Is the CCSD density matrix that of any state? The thiopyrylium ion (C₅H₅S⁺) with C2–H2 and C5–H5 at 2.2 Å, (10e, 10o)

The model geometry is planar C2v, with these bond lengths in Å: C1–C2, C1–C5 1.39; C2–C3, C4–C5 1.37; C3–S, C4–S 1.69; C1–H1 1.08; C2–H2, C5–H5 1.08; C3–H3, C4–H4 1.08. Angles: C5–C1–C2 123°, C3–C2–C1 123°, H2–C2–C1 119°, H3–C3–C2 121°. From there C2–H2 and C5–H5 are set to 2.2 Å, the pieces moving rigidly. H is the Coulomb Hamiltonian of 10 electrons in the 10 natural orbitals of a ¹A₁ CASSCF/6-31G solution, with 20 inner orbitals (12 a₁, 1 b₁, 7 b₂) kept full. This finite model is defined by its integrals in double precision, and its lower bounds say nothing about the continuum.

Orbitals (C2v labels; main atomic weights):
1 (b₁): π(C–C, C–S); S 3p 41%, C3/C4 2p 36%
2 (b₁): π(C1–C2, C1–C5); C1 2p 37%, C2/C5 2p 33%
3 (a₂): π(C2–C3, C4–C5); C3/C4 2p 57%, C2/C5 2p 43%
4 (a₁): σ(C2–H2, C5–H5); H2/H5 1s 41%, C2/C5 2p 41%
5 (b₂): σ(C2–H2, C5–H5); H2/H5 1s 50%, C2/C5 2p 41%
6 (a₁): σ*(C2–H2, C5–H5); H2/H5 1s 58%, C2/C5 2p 27%
7 (b₂): σ*(C2–H2, C5–H5); H2/H5 1s 50%, C2/C5 2p 39%
8 (b₁): π*(C–C, C–S); C1 2p 36%, C3/C4 2p 36%
9 (a₂): π*(C2–C3, C4–C5); C2/C5 2p 58%, C3/C4 2p 42%
10 (b₁): π*(C–C); C2/C5 2p 44%, C3/C4 2p 28%

The determinant Φ with occupations |2222200000⟩ lies at −588.9660 hartree. E is H's lowest singlet eigenvalue, in millihartree (mEh) from there, and −E will be called the correlation energy. Which positivity conditions do the CCSD moments break, and does that take the CCSD energy below E?

Energy bounds are rounded outwards (lower ones down, upper ones up), and the Hartree–Fock, MP2, CCSD and CCSD(T) energies towards E. The bounds' gaps, and the percentages that follow, come from the printed numbers.

⟨H⟩ is linear in the one- and two-electron density matrices (the moments), so its minimum under conditions that every state obeys is a lower bound, here certified in interval arithmetic. The minimizing moments are called the optimum. With annihilators a, occupations n = a†a and their total N, ⟨B†B⟩ ≥ 0 for any linear combination B of monomials aa (D), a†a† (Q) or a†a (G). For aaa (T1) or a†aa (T2), the three-electron terms cancel in ⟨B†B + BB†⟩ ≥ 0. The moments are spin-invariant, and obey the sum rules ⟨X(N − 10)⟩ = ⟨XS_z⟩ = 0 for X = 1 or a†a.

Full CI (4,956 ¹A₁ functions) gives a state Ψ with the leading weights |2222200000⟩ 0.632, |2221111000⟩ 0.109, |2222020000⟩ 0.038, |2222002000⟩ 0.026, |2220220000⟩ 0.026, |2220202000⟩ 0.022. Ψ proves E ≤ −240.04 and is numerically exact, so a lower bound's gap to that is its own slack. MP2, CCSD (iterated from the CISD amplitudes) and CCSD(T) are floating-point values for the same H, on the restricted Hartree–Fock solution that Φ relaxes to. Its HOMO–LUMO gap is 0.40 hartree. In mEh from Φ, it lies at −2.73, MP2 at −139.40, CCSD at −237.59 and CCSD(T) at −239.61.

The CCSD moments are symmetrized matrix elements between its left (Λ) and right states. They obey the sum rules and give its energy, but since the two states differ, squares need not be positive. Like the optima, they are uncertified. In this selection, n with no arrow counts both spins, and S is an orbital's spin.
rounded mean of | Ψ | CCSD | DQG+T1+T2 | DQG
n₁ | 1.956 | 1.958 | 1.954 | 1.939
n₂ | 1.907 | 1.910 | 1.901 | 1.879
n₃ | 1.891 | 1.895 | 1.883 | 1.863
n₄ | 1.711 | 1.710 | 1.712 | 1.720
n₅ | 1.677 | 1.677 | 1.672 | 1.639
n₆ | 0.323 | 0.322 | 0.328 | 0.360
n₇ | 0.289 | 0.290 | 0.288 | 0.279
n₈ | 0.102 | 0.098 | 0.110 | 0.134
n₉ | 0.099 | 0.095 | 0.106 | 0.127
n₁₀ | 0.045 | 0.044 | 0.047 | 0.061
a†₆↑a†₆↓a₅↓a₅↑ | −0.197 | −0.199 | −0.201 | −0.259
a†₇↑a†₇↓a₅↓a₅↑ | −0.171 | −0.170 | −0.169 | −0.146
a†₆↑a†₆↓a₄↓a₄↑ | −0.170 | −0.169 | −0.168 | −0.131
S₄·S₅ | −0.092 | −0.110 | −0.091 | −0.079
S₃·S₈ | −0.016 | −0.015 | −0.017 | −0.021

An eigenvalue is the least value of a condition's mean square over B with coefficients of norm 1. For the CCSD moments:
condition | eigenvalue | its operator B
D | −0.0014 | 0.94 a₇↓a₇↑ + 0.19 a₅↓a₅↑ + 0.18 a₄↓a₄↑ − 0.18 a₉↓a₉↑ + …
Q | −0.0015 | 0.95 a†₄↑a†₄↓ + 0.19 a†₆↑a†₆↓ + 0.18 a†₇↑a†₇↓ − 0.12 a†₃↑a†₃↓ + …
G | −0.0027 | 0.50 a†₄↑a₇↑ + 0.50 a†₄↓a₇↓ − 0.31 a†₂↑a₉↑ − 0.31 a†₂↓a₉↓ − 0.22 a†₃↑a₈↑ + …
T1 | −0.00001 | 0.49 a₇↑a₅↓a₄↑ − 0.45 a₆↑a₄↓a₄↑ − 0.42 a₇↑a₅↑a₄↓ − 0.39 a₆↑a₅↓a₅↑ + 0.25 a₇↓a₇↑a₄↑ + …
T2 | −0.018 | 0.32 n₇↑a₅↑ + 0.32 n₆↓a₅↑ + 0.32 n₇↓a₅↑ + 0.31 n₆↑a₅↑ − 0.26 a†₅↓a₆↓a₆↑ + …

CCSD violates D, for example on orbitals 4, 5 [σ(C2–H2, C5–H5)] and 7 [σ*(C2–H2, C5–H5)]. Take B₁ = a₄↓a₄↑, B₂ = a₅↓a₅↑ and B₃ = a₇↓a₇↑.
rounded mean of | Ψ | CCSD
B₁†B₁ = n₄↑n₄↓ | 0.7877 | 0.7758
B₂†B₂ = n₅↑n₅↓ | 0.7720 | 0.7599
B₃†B₃ = n₇↑n₇↓ | 0.0769 | 0.0662
B₁†B₂ = a†₄↑a†₄↓a₅↓a₅↑ | 0.0617 | 0.0736
B₁†B₃ = a†₄↑a†₄↓a₇↓a₇↑ | −0.1629 | −0.1674
B₂†B₃ = a†₅↑a†₅↓a₇↓a₇↑ | −0.1713 | −0.1697
For B = B₁ + B₂ + 5B₃, the last column gives ⟨B†B⟩ = 0.7758 + 0.7599 + 25×0.0662 + 2×0.0736 − 10×0.1674 − 10×0.1697 = −0.0331, against 0.2636 in Ψ.

CCSD violates Q, for example on orbitals 4 [σ(C2–H2, C5–H5)] and 6, 7 [σ*(C2–H2, C5–H5)]. Take B₁ = a†₇↑a†₇↓, B₂ = a†₆↑a†₆↓ and B₃ = a†₄↑a†₄↓.
rounded mean of | Ψ | CCSD
B₁†B₁ = (1−n₇↑)(1−n₇↓) = 1 − n₇↑ − n₇↓ + n₇↑n₇↓ | 0.7881 | 0.7759
B₂†B₂ = (1−n₆↑)(1−n₆↓) = 1 − n₆↑ − n₆↓ + n₆↑n₆↓ | 0.7717 | 0.7600
B₃†B₃ = (1−n₄↑)(1−n₄↓) = 1 − n₄↑ − n₄↓ + n₄↑n₄↓ | 0.0767 | 0.0655
B₁†B₂ = a₇↓a₇↑a†₆↑a†₆↓ = a†₆↑a†₆↓a₇↓a₇↑ | 0.0618 | 0.0736
B₁†B₃ = a₇↓a₇↑a†₄↑a†₄↓ = a†₄↑a†₄↓a₇↓a₇↑ | −0.1629 | −0.1674
B₂†B₃ = a₆↓a₆↑a†₄↑a†₄↓ = a†₄↑a†₄↓a₆↓a₆↑ | −0.1703 | −0.1686
For B = B₁ + B₂ + 5B₃, the last column gives ⟨B†B⟩ = 0.7759 + 0.7600 + 25×0.0655 + 2×0.0736 − 10×0.1674 − 10×0.1686 = −0.0394, against 0.2689 in Ψ.

CCSD violates G, for example on orbitals 4, 5 [σ(C2–H2, C5–H5)] and 6, 7 [σ*(C2–H2, C5–H5)]. Take B₁ = a†₅↑a₆↓ and B₂ = a†₄↑a₇↓.
rounded mean of | Ψ | CCSD
B₁†B₁ = (1−n₅↑)n₆↓ = n₆↓ − n₅↑n₆↓ | 0.09880 | 0.08796
B₂†B₂ = (1−n₄↑)n₇↓ = n₇↓ − n₄↑n₇↓ | 0.08089 | 0.07118
B₁†B₂ = a†₆↓a₅↑a†₄↑a₇↓ = −a†₄↑a†₆↓a₇↓a₅↑ | −0.06604 | −0.07923
In the last column the cross term's size exceeds the Cauchy–Schwarz limit √(0.08796×0.07118) = 0.07913. For B = 7B₁ + 8B₂, ⟨B†B⟩ = 49×0.08796 + 64×0.07118 − 112×0.07923 = −0.00820, against 2.62168 in Ψ.

The lower bounds L are:
conditions | L | gap over −E | seconds
DQ | −2621.79 | 992% | 0.6
DQG | −271.39 | 13% | 0.9
DQG+T1 | −254.50 | 6.0% | 2.1
DQG+T1+T2 | −242.37 | 0.97% | 14
Each comes with an identity ⟨H⟩ − L = a sum of squares, which holds for any moments that obey the sum rules. Split by condition, the certificates found give, in mEh:
certificate | moments | D | Q | G | T1 | T2 | rounding | ⟨H⟩ − L
DQ | Ψ | 1184.71 | 1197.03 | – | – | – | 0.01 | 2381.75
DQ | CCSD | 1186.04 | 1198.16 | – | – | – | 0.00 | 2384.20
DQG | Ψ | 5.64 | 3.28 | 22.41 | – | – | 0.02 | 31.35
DQG | CCSD | 5.35 | 3.15 | 25.30 | – | – | 0.00 | 33.80
DQG+T1 | Ψ | 1.12 | 0.35 | 5.64 | 7.33 | – | 0.02 | 14.46
DQG+T1 | CCSD | 0.83 | 0.38 | 7.63 | 8.07 | – | 0.00 | 16.91
DQG+T1+T2 | Ψ | 0.10 | 0.07 | 0.52 | 0.15 | 1.48 | 0.01 | 2.33
DQG+T1+T2 | CCSD | 0.05 | 0.06 | 1.30 | 0.20 | 3.18 | −0.01 | 4.78

CCSD is at least 2.45 mEh above E (about 1.0% of −E), although no state has its moments. CCSD(T) is at least 0.43 mEh above E (about 0.18% of −E). MP2 is at least 100.64 mEh above E (about 42% of −E).